Torsional levels of propargylphosphine

Let φ be the C–C–P–(lone pair) dihedral angle of propargylphosphine (SMILES C#CCP). In cm⁻¹, on 2π-periodic functions,

H = −(d/dφ)F(d/dφ) + V, F = 4.8 − 0.17 cos φ,
V = 553 + 109 cos φ − 17 cos 2φ + 423 cos 3φ − 4 cos 4φ.

V was fitted to MP2/def2-TZVP energies along a relaxed scan (rms error 4 cm⁻¹), and F to the inverse reduced moment of inertia; the rounded numbers define H. Let E₀ < E₁ < … be the levels whose states are even in φ. Bound the ground level E₀ and the spacings above it, and find what they prove about the shape of propargylphosphine. All claims are about this model, not about experiment.

Bounds, including derived ones, the tabulated min U and any figure marked "at least", are rounded outwards (lower ones down, upper ones up). Percentages come from the printed numbers.

Between 0° and 180°, V peaks at 0° (1064.0) and 118° (933.6). The well at 61° has V = 194.16 and V″ = 3683.1, so its harmonic quantum is √(2·4.7182·3683.1) = 186.43 and its harmonic ground level 287.38. The well at 180° has V = 0.00 and V″ = 4048.0, so its harmonic quantum is √(2·4.9700·4048.0) = 200.59 and its harmonic ground level 100.30.

For any S(φ), Barta's inequality with exp S gives E₀ ≥ min U, where U = V − (FS′)′ − FS′². A cosine series S makes U a polynomial in cos φ, whose minimum is checked by Sturm's theorem.

S = −6.3 cos φ gives U ≈ 457.7 + 80.4 cos φ + 79.3 cos 2φ + 421.3 cos 3φ − 4.0 cos 4φ, with the minima 32.7 at 63° and 31.3 at 180°.

S = −8.31 cos φ + 2.81 cos 2φ gives a U with the minima 97.286 at 69° and 97.029 at 172°.

S = −8.24234 cos φ + 3.323757 cos 2φ + 0.215199 cos 3φ gives a U with the minima 97.41490 at 71°, 97.41494 at 164° and 97.41487 at 180°.

cosines in S | best min U found | distance to the upper bound 97.419865, relative to the zero-point energy 97.4 | time
1 | 31.3 | 68% | 80 ms
2 | 97.02 | 0.41% | 100 ms
3 | 97.4148 | 0.0052% | 200 ms
4 | 97.41976 | 0.00011% | 200 ms

Excited levels need another argument. Keep cos mφ for m ≤ M. Within the omitted waves H ≥ 4.63m², and only the first 4 of them couple back, so a finite matrix bounds every level from below. That floor passes E₁ only from m ≈ √(284.6/4.63) = 7.8. The upper ends are Ritz values, and the results after this table use M = 24.

M | E₀ | E₁ | time
4 | [−33, 161] | [54, 341] | 6 ms
8 | [89, 102] | [245, 289] | 7 ms
12 | [97.34, 97.52] | [284.584, 284.649] | 10 ms
16 | [97.41959, 97.42046] | [284.61631, 284.61713] | 10 ms
20 | [97.419863, 97.419866] | [284.616612, 284.616615] | 20 ms
24 | [97.419864, 97.419865] | [284.616612, 284.616613] | 20 ms

In this table Barta's bound with 4 cosines is passed at M = 20. The lowest harmonic level, 100.30, is too high by at least 2.8.

With E₁ in [284.616612, 284.616613], the spacing E₁ − E₀ is 187.19 to 187.20. The same truncation works in the other sector, where the bounds are subtracted before rounding. Among sin mφ, the lowest level is 187.19 to 187.20 above E₀. E₀ is about 836.2 below the lowest peak, at 118°.

Which levels belong to the well at 61°? A Ritz vector's residual, over the certified distance to the neighbouring levels, bounds the error in any probability (Davis–Kahan), here by 2×10⁻⁵. The weights from 0° to 118°, with its symmetric images, are:

level | energy | weight
E₀ | [97.419864, 97.419865] | ≤ 0.001
E₁ | [284.616612, 284.616613] | ≥ 0.999

So E₁ is the first of these levels to lie mostly in that range, and it is below the well's rim, 933.6. That conformer of propargylphosphine is 187.19 to 187.20 cm⁻¹ above the ground level. Against the well at 180°, the minima alone would say 194.16, and the harmonic levels 187.08.

Gaps and ratios use the printed bounds unless stated. Intermediate decimals and uncertified values are each rounded from full precision, but the harmonic levels and the differences between wells use the printed ones.